Effective mass along ∇x from the ground state's density, in a face-centred cubic lattice with space group Fm3̄

In the infinite continuum, H = −∇² + (∇²√ρ)/√ρ has ground state √ρ, where

ρ = 1 − 0.7 C₁ + 0.1 C₂
C₁ = cos x cos y cos z
C₂ = cos(4x + 2y) + cos(4x − 2y) + cyclic

For small k along ∇x the lowest band is φ|k|². Bound φ = m/m*, which is also a mean-field condensate's superfluid fraction at this density. “+ cyclic” adds the two images, under x → y → z → x, of all the terms before it in its sum.

Bounds are rounded outwards (lower ones down, upper ones up). Percentages come from the printed numbers.

For periodic u, the state √ρ exp(iκ(x + u)) has energy κ²J, where J = ⟨ρ|∇(x + u)|²⟩ is a mean over the cell. The best u is exact to order κ², so φ = min J. Subdivision and a term-by-term estimate prove 0.36 ≤ ρ ≤ 2.3, so φ ≥ 0.36. By Cauchy–Schwarz, any conserved current also gives a lower bound. A uniform one gives φ ≥ 1/⟨1/ρ⟩ ≥ 0.88, and straight streamlines (Leggett) the mean of each line's harmonic mean, φ ≥ 0.90. At fixed x, ρ averages to 1, so no u(x) improves on φ ≤ 1.

Any u has a residual r = ∇·ρ∇(x + u), and correcting it would lower J by exactly ⟨r (−∇·ρ∇)⁻¹ r⟩. Replacing ρ there by its extremes puts the minimum between J − R/0.36 and J − R/2.3, where R = ⟨r (−∇²)⁻¹ r⟩. These 29 waves are needed, with −∇²f = tf:

wave | t | mean square
f₁ = sin x cos y cos z | 3 | 1/8
f₂ = sin 4x cos 2y | 20 | 1/4
f₃ = sin 2x cos 4z | 20 | 1/4
f₄ = sin 2x | 4 | 1/2
f₅ = sin 2x cos 2y | 8 | 1/4
f₆ = sin 2x cos 2z | 8 | 1/4
f₇ = sin 3x cos y cos z | 11 | 1/8
f₈ = sin x cos 3y cos z | 11 | 1/8
f₉ = sin x cos y cos 3z | 11 | 1/8
f₁₀ = sin 2x cos 2y cos 2z | 12 | 1/8
f₁₁ = sin 4x | 16 | 1/2
f₁₂ = sin 3x cos 3y cos z | 19 | 1/8
f₁₃ = sin 3x cos y cos 3z | 19 | 1/8
f₁₄ = sin x cos 3y cos 3z | 19 | 1/8
f₁₅ = sin 4x cos 2y cos 2z | 24 | 1/8
f₁₆ = sin 2x cos 4y cos 2z | 24 | 1/8
f₁₇ = sin 2x cos 2y cos 4z | 24 | 1/8
f₁₈ = sin 5x cos y cos z | 27 | 1/8
f₁₉ = sin x cos 5y cos z | 27 | 1/8
f₂₀ = sin x cos y cos 5z | 27 | 1/8
f₂₁ = sin 5x cos 3y cos z | 35 | 1/8
f₂₂ = sin 3x cos y cos 5z | 35 | 1/8
f₂₃ = sin x cos 5y cos 3z | 35 | 1/8
f₂₄ = sin 6x cos 2y cos 4z | 56 | 1/8
f₂₅ = sin 4x cos 6y cos 2z | 56 | 1/8
f₂₆ = sin 2x cos 4y cos 6z | 56 | 1/8
f₂₇ = sin 8x | 64 | 1/2
f₂₈ = sin 8x cos 4y | 80 | 1/4
f₂₉ = sin 4x cos 8z | 80 | 1/4

∇x·∇C₁ = −f₁ and ∇x·∇C₂ = −8 f₂ − 4 f₃. So u = 0 has r = 0.7 f₁ − 0.8 f₂ − 0.4 f₃ and R = 0.7²×(1/8)/3 + 0.8²×(1/4)/20 + 0.4²×(1/4)/20 ≈ 0.03042, giving 0.915 ≤ φ ≤ 0.987. Next vary u in f₁, f₂ and f₃.

−∇·(C₁∇f₁) = (1/4) f₄ + (1/2) f₅ + (1/2) f₆ + (3/4) f₁₀
−∇·(C₂∇f₁) = (3/2) f₇ − (3/2) f₈ + (3/2) f₉ − (1/2) f₁₂ + (1/2) f₁₃ + (1/2) f₁₄ + (5/2) f₁₈ + (5/2) f₁₉ − (5/2) f₂₀ + (9/2) f₂₁ + (9/2) f₂₂ + (9/2) f₂₃
−∇·(C₁∇f₂) = (7/2) f₇ + (9/2) f₁₂ + (11/2) f₁₈ + (13/2) f₂₁
−∇·(C₂∇f₂) = 12 f₁₅ + 12 f₁₇ + 28 f₂₄ + 28 f₂₅ + 16 f₂₇ + 20 f₂₈
−∇·(C₁∇f₃) = (7/2) f₉ + (9/2) f₁₃ + (11/2) f₂₀ + (13/2) f₂₂
−∇·(C₂∇f₃) = 4 f₁₁ + 12 f₁₆ − 12 f₁₇ + 28 f₂₄ + 28 f₂₆ + 20 f₂₉

With coefficients c₁, c₂ and c₃, J = 1 − 0.175 c₁ + 0.4 c₂ + 0.2 c₃ + 0.375 c₁² + 5 c₂² + 5 c₃². Near its minimum, u = 0.23 f₁ − 0.04 f₂ − 0.02 f₃ has J ≈ 0.969588 and
r = 0.01 f₁ + 0.04025 f₄ + 0.0805 f₅ + 0.0805 f₆ − 0.1325 f₇ + 0.0345 f₈ − 0.0835 f₉ + 0.12075 f₁₀ + 0.008 f₁₁ − 0.1145 f₁₂ − 0.0745 f₁₃ − 0.0115 f₁₄ + 0.048 f₁₅ + 0.024 f₁₆ + 0.024 f₁₇ − 0.2115 f₁₈ − 0.0575 f₁₉ − 0.0195 f₂₀ − 0.2855 f₂₁ − 0.1945 f₂₂ − 0.1035 f₂₃ + 0.168 f₂₄ + 0.112 f₂₅ + 0.056 f₂₆ + 0.064 f₂₇ + 0.08 f₂₈ + 0.04 f₂₉.
Then R ≈ 0.002043 (its largest parts being 14% from f₂₁, 10% from f₁₈ and 9.9% from f₅), so 0.9639 ≤ φ ≤ 0.9687. The best u has the symmetry of ∇x·∇ρ, and all such waves up to a cutoff give:

symmetrized waves in u | J ≤ | φ ≥ | φ ≤ | width/(1 − φ) | time
16 with t ≤ 20 | 0.9686 | 0.9660 | 0.9682 | 6.8% | 6 ms
39 with t ≤ 40 | 0.96777 | 0.96711 | 0.96767 | 1.7% | 2 ms
87 with t ≤ 72 | 0.96756 | 0.96738 | 0.96754 | 0.49% | 6 ms
193 with t ≤ 123 | 0.9674876 | 0.9674757 | 0.9674857 | 0.031% | 9 ms
421 with t ≤ 211 | 0.96748241 | 0.96748191 | 0.96748233 | 0.0013% | 21 ms

So 1.03361060 ≤ m*/m ≤ 1.03361106. Second order in ρ − 1 gives 1 − 0.03042, which is provably too high, by about 6.5% of 1 − φ.

Changing the modulation gives:

ρ | second order | certified φ
1 − 0.35 C₁ + 0.05 C₂ | 0.9924 | [0.9922, 0.9923]
1 + 0.1 C₂ | 0.9900 | [0.9898, 0.9899]
1 − 0.7 C₁ | 0.9796 | [0.9786, 0.9787]